Ground-state energy in 6 dimensions of matter with the exponential repulsion exp(−10r)

Identical classical particles lie in 6 dimensions at mean density 1, with the pair energy v(r) = exp(−10r). Bound e₀, the infimum of the energy per particle e over all periodic configurations, with any cell and any number of particles in it.

Bounds are rounded outwards (lower ones down, upper ones up). Gaps come from the printed bounds, and shares of the slack are rounded so that they add up.

The potential is a mixture of Gaussians, v = ∫ exp(−τr²) dμ with dμ = 5 exp(−25/τ) dτ/√(πτ³). Each is positive and has a positive transform, so it contributes at least the larger of 0 and [(π/τ)³ − 1]/2. So split v at τ = π into the narrow part s and the wide part w, with ŵ(k) = ∫₀^π (π/τ)³ exp(−π²k²/τ) dμ. Poisson summation gives
e = b + ½ Σ n s(r) + ½ Σ m ŵ(k),
where n is the mean number of partners at distance r, m ≥ 0 is the Bragg intensity at |k| > 0 (1 for each reciprocal vector of a lattice), and transforms use exp(−2πik·x). Both sums are nonnegative, as in Onsager's argument, so e₀ ≥ b = [ŵ(0) − w(0)]/2 ≈ (0.000096367 − 0.000066234)/2, which rounds down to 0.000015066.

The lowest six of 8 crystals, with both sums taken over all shells and their tails bounded:
crystal | first two r (n) | ½ Σ n s | first two k (m) | ½ Σ m ŵ | e, at most
E₆ | 1.29 (72), 1.825 (270) | 0.00006607 | 1.265 (54), 1.55 (72) | 0.00001003 | 0.00009117
E₆* | 1.265 (54), 1.55 (72) | 0.00006839 | 1.29 (72), 1.825 (270) | 0.00000998 | 0.00009344
D₆⁺ | 1.225 (32), 1.414 (60) | 0.0000739312 | 1.225 (32), 1.414 (60) | 0.0000104033 | 0.00009941
D₆ | 1.26 (60), 1.782 (252) | 0.00007741 | 1.122 (12), 1.375 (64) | 0.00001116 | 0.00010364
D₆* | 1.122 (12), 1.375 (64) | 0.00009260 | 1.26 (60), 1.782 (252) | 0.00001093 | 0.00011860
A₆ | 1.203 (42), 1.701 (210) | 0.00010224 | 1.089 (14), 1.406 (42) | 0.00001302 | 0.00013033

The sums can't both be small. For any radial Schwartz function g, Σ n g(r) − Σ m ĝ(k) = ĝ(0) − g(0), so g ≤ s and ĝ ≥ −ŵ give Cohn and Kumar's bound e₀ ≥ b + [ĝ(0) − g(0)]/2. One shell, the same in r and k, satisfies this identity for every cubic in x = πr² times e⁻ˣ if 2x² − 15x + 20 = 0 and n = m = eˣ/((2/3)x − 1). The larger root is x = 5.766, so r = 1.3547 and n = 112.2. A cubic can thus gain at most (112.2/2)(8.882×10⁻⁷ + 1.530×10⁻⁷), which rounds up to 5.85×10⁻⁵. With x = πr² and y = πk², the transform takes x, x², x³ times e⁻ˣ to 3 − y, 12 − 8y + y², 60 − 60y + 15y² − y³ times e⁻ʸ. So
g = (0.000119 + (2.41×10⁻⁵)x + (2.25×10⁻⁵)x² − (3.77×10⁻⁶)x³) e⁻ˣ has
ĝ = (0.0002351 + (2.21×10⁻⁵)y − (3.405×10⁻⁵)y² + (3.77×10⁻⁶)y³) e⁻ʸ.
Interval arithmetic proves both inequalities for this pair, which gains 5.805×10⁻⁵: e₀ ≥ 0.000073.

Optimized polynomials, verified in the same way. Gaps are relative to the upper bound. The shells (uncertified) are the first with a weight over 0.001 in the relaxed optimum, the cheapest n, m ≥ 0 that obey Poisson's formula to that degree. No configuration need have them.
degree | r (n) | k (m) | lower bound | gap | seconds
3 | 1.355 (112) | 1.355 (112) | 0.0000734 | 19% | 0.08
7 | 1.321 (89), 2 (670) | 1.321 (89), 2 (670) | 0.00008221 | 9.8% | 0.1
11 | 1.316 (86.1), 1.957 (518) | 1.316 (86.1), 1.957 (518) | 0.00008340 | 8.5% | 0.2
19 | 1.315 (85.3), 1.943 (470) | 1.315 (85.3), 1.943 (470) | 0.00008372 | 8.2% | 0.2
31 | 1.315 (85.3), 1.942 (467) | 1.315 (85.3), 1.942 (467) | 0.00008374 | 8.1% | 0.3
So 0.00008374 ≤ e₀ ≤ 0.00009117.

On the E₆ crystal, the slack n (s − g)/2 or m (ŵ + ĝ)/2 of the last g is shared as 9.1% at r = 1.29, 14.9% at r = 1.825, 3.1% at r = 2.235, 17.0% at k = 1.265, 51.3% at k = 1.55, 1.6% at k = 2.001 and 3.0% farther out.

With the g of degree 31, Σ n (s − g) is at most twice the gap of 7.43×10⁻⁶ in any configuration at least as good as the best crystal here. For r ≤ 1.05, s − g ≥ 1.2×10⁻⁵, so a particle averages at most 1.3 partners there, where an ideal gas has 6.9.